The least central charge that holds a charge −1/6 of mass 18 beside an electron, in an S state

In continuous space, with ħ = 1, take particle 1 of mass 1 and charge −1, particle 2 of mass 18 and charge −1/6, and a fixed centre of charge Z:
H = p₁²/2 + p₂²/36 − Z/r₁ − Z/(6r₂) + 1/(6r₁₂),
with r₁ and r₂ measured from the centre. The sector with L = 0 and even parity has a level below the 1s energy of particle 1 and the centre exactly when Z exceeds a critical value Z*. Enclose Z*.

Bounds are rounded outwards (lower ones down, upper ones up), with the final value of Z rounded down. Gaps come from the printed numbers, as does the percentage, which is rounded down.

Scaling. In the Bohr units of particle 1 and the centre, with λ = 1/Z, binding means that M(λ) = p₁²/2 + (1/18)p₂²/2 − 1/r₁ − 1/(6r₂) + λ/(6r₁₂) + ½ has a negative level. M rises with λ, so one trial function bounds λ* = 1/Z* from below. An upper bound needs a proof that M ≥ 0.

Counting levels. With Π the projector on particle 1's 1s state, Cauchy–Schwarz gives 1/r₁₂ ≥ Π/d(r₂), where d(r) = r + 1/r − (1/r + ½)exp(−2r) is the mean of r₁₂ in that state. Outside Π, M is then at least ½ − ⅛ − 0.25 = 0.125. So M has no more negative levels than p²/36 + v in the s wave, with v = (1/6)(λ/d − 1/r). At λ = 1.035, v is −0.22, −0.071, −0.014, −0.0011, 4.0e-4 and 3.2e-4 at r = 0.5, 1, 2, 4, 8 and 16. By Sturm's theorem, the nodes of the zero-energy solution in a step potential below v bound the number of levels:
λ | nodes at r | levels, at most
1 | 0.72, 7.0 | 2
1.03 | 0.73, 15 | 2
1.035 | 0.73 | 1
1.055 | 0.73 | 1
2.415 | none | 0
The projection alone thus gives λ* ≤ 2.415.

Temple's bound for a coupling. M = M(1.035) has at most one negative direction, so any ψ with ⟨M⟩ < 0 gives M ≥ −|Mψ⟩⟨Mψ|/|⟨M⟩|. Cauchy–Schwarz bounds |Mψ⟩⟨Mψ| by K × 1/(6r₁₂), with K = ⟨Mψ|6r₁₂|Mψ⟩. Hence λ* ≤ 1.035 + K/|⟨M⟩|, while any ψ gives λ* ≥ 1.035 − ⟨M⟩/⟨1/(6r₁₂)⟩. The two sides are optimized separately and evaluated in interval arithmetic, among
ψ = P(Ω) exp(−r₁ − 2.6r₂) + P(Ω − 1) exp(−2r₁ − 11r₂),
where each P(n) is any polynomial of degree n in r₁, r₂, r₁₂ (absent for n < 0).
Ω | terms | λ* ≥ | λ* ≤ | gap/(λ* − 1) | seconds
0 | 1 | 1.69 | 3.72 | 2.1 | 0.01
1 | 5 | 1.91 | 2.21 | 0.32 | 0.01
2 | 14 | 1.943 | 1.967 | 0.025 | 0.02
3 | 30 | 1.9445 | 1.9489 | 0.0047 | 0.07
4 | 55 | 1.94475 | 1.94506 | 3.3e-4 | 0.2
5 | 91 | 1.94475 | 1.94492 | 1.8e-4 | 0.7
6 | 140 | 1.944760 | 1.944811 | 5.4e-5 | 2
7 | 204 | 1.944761 | 1.944781 | 2.1e-5 | 4
8 | 285 | 1.9447611 | 1.9447679 | 7.2e-6 | 9
9 | 385 | 1.9447611 | 1.9447638 | 2.9e-6 | 20
At Ω = 3, for example, the upper bound's function has ⟨M⟩ ≈ −0.09932 and K ≈ 0.09076. Gaps are divided by λ* − 1 ≈ 0.945. The best bounds give 0.51420126 ≤ Z* ≤ 0.51420198.

What mattered at Ω = 7:
restriction | terms | λ* ≥ | λ* ≤ | gap/(λ* − 1)
no r₁₂ in P | 64 | 1.91 | 2.26 | 0.37
only even powers of r₁₂ | 120 | 1.943 | 2.001 | 0.061
P linear in r₁₂ | 113 | 1.9446 | 1.9472 | 0.0028
without exp(−2r₁ − 11r₂) | 120 | 1.944760 | 1.944824 | 6.8e-5

What follows. Binding survives a net Coulomb repulsion at long range, down to a central charge at least 48.57% below 1. In the last four rungs the best trial function at its threshold has ⟨r₁₂⟩ = 2.18, 2.18, 2.18 and 2.18 (uncertified), and in the last ⟨1/r₁₂⟩ = 0.653. For Z between Z* and 0.966 the sector has exactly one bound level.